Stark shift of 2-(trifluoromethyl)pyridine at 15 kV/cm

Treat 2-(trifluoromethyl)pyridine (SMILES FC(F)(F)c1ccccn1) as a rigid rotor with principal axes a, b and c, ignoring nuclear spin. Its calculated dipole (B3LYP/def2-SVPD) is 4 D along the a axis and 1.83 D along the b axis. With no angular momentum about the field, a state is a function of the field's direction n = (x, y, z) in the frame (a, b, c). In GHz, with its rounded rotational constants, a coupling of 0.5034 per D·kV/cm and L = −i n×∇ on the unit sphere,

H = 2.88 L_x² + 0.969 L_y² + 0.832 L_z² − 30.2x − 13.8y.

Bound its lowest eigenvalue E, and how well 15 kV/cm orients the dipole. All claims are about this model, not about experiment.

Bounds, including derived ones and any figure marked "at least", are rounded outwards (lower ones down, upper ones up), and the field term's minimum is rounded down. Gaps and percentages come from the printed bounds.

The field term alone gives E ≥ −33.2037. To use the kinetic energy, take Barta's bound E ≥ min Hψ/ψ with ψ = exp(k·n). The linear part of this local energy is (1.801k_x − 30.2)x + (3.712k_y − 13.8)y, when k_z = 0, and the rest is −2.88(n×k)_x² − 0.969(n×k)_y² − 0.832(n×k)_z². Cancelling the linear part, with k ≈ (16.8, 3.72, 0), proves E ≥ −313, worse than before. The better choice k = (3.3, 1.2, 0) has

Hψ/ψ ≈ −24.2567x − 9.3456y − 1.1981x² + 6.5894xy − 9.0605y² − 14.6996z².

Add 14.7(x² + y² + z² − 1), which is zero, and complete the squares:

13.5(x + 0.244y − 0.8983)² + 4.836(y − 0.3543)² + 0.00039z² − 26.2015.

Done in exact fractions, this gives E ≥ −26.202.

From above, k = (3.8, 1.4, 0) has |⟨n⟩| = coth 2|k| − 1/(2|k|) = 0.8765340, with |k| = 4.049691, and energy (0.8765340/4.049691)(0.9005·3.8² + 1.856·1.4² − 30.2·3.8 − 13.8·1.4). Hence E ≤ −25.419.

For a convergent ladder, keep the spherical harmonics up to J, and within the rest replace the field term by its minimum, about −33.2037. That lowers H and leaves only shell J + 1 coupled; higher shells lie above 0.832(J + 2)(J + 3) − 33.2037. At J = 0 the coupled levels solve E = −30.2²/[3(−31.40 − E)] − 13.8²/[3(−29.49 − E)], the rest of shell 1 lies at −29.35, and the bound is the least of all these.

J | lower | Ritz (upper) | gap/|E| | time
0 | −41 | 0 | 161% | 7 ms
1 | −38 | −18 | 79% | 6 ms
2 | −32.5 | −23.4 | 36% | 5 ms
3 | −27.3 | −25.0 | 9.0% | 8 ms
4 | −25.57 | −25.38 | 0.75% | 9 ms
5 | −25.450 | −25.437 | 0.051% | 10 ms
6 | −25.44343 | −25.44285 | 0.0023% | 10 ms
7 | −25.443193 | −25.443171 | 8.6×10⁻⁵% | 20 ms
8 | −25.443186 | −25.443184 | 7.9×10⁻⁶% | 20 ms

So the exponentials miss E by 3.0% from below and 0.095% from above, and the ladder passes them at J = 4 and J = 5. Second-order perturbation theory, −(30.2²/1.801 + 13.8²/3.712)/3 = −186, is too low by at least 160. Harmonic libration about the field, with quanta 7.433 and 9.288, gives half their sum less 33.2037, or −24.84, too high by at least 0.60. Taken alone, the dipole along a gives [−23.286, −23.285] and the dipole along b gives [−7.7188, −7.7187]; their sum is too low by at least 5.5.

E is concave in the field, and its slope against the relative field is −√(30.2² + 13.8²)⟨cos⟩, for the angle between dipole and field. At 14.85 and 15.15 kV/cm it is at least −25.15307 and −25.73352, against at most −25.44318 midway. So (−25.15307 + 25.44318)/0.01 ≤ √(30.2² + 13.8²)⟨cos⟩ ≤ (−25.44318 + 25.73352)/0.01, and for 2-(trifluoromethyl)pyridine ⟨cos⟩ lies in [0.87373, 0.87443]. The last Ritz state has ⟨n⟩ = (0.821, 0.306, 0), uncertified, for a dipole along (0.91, 0.416, 0). The next eigenvalue of this H, 1.801 above E without a field, lies in [−16.79453, −16.79451] by the last row's matrices, which is 8.64865 to 8.64868 above it.

Gaps and ratios use the printed bounds unless stated. Intermediate decimals and uncertified values are each rounded from full precision. The comparisons with E use the table's best bounds, which are tighter than the worked exponentials'.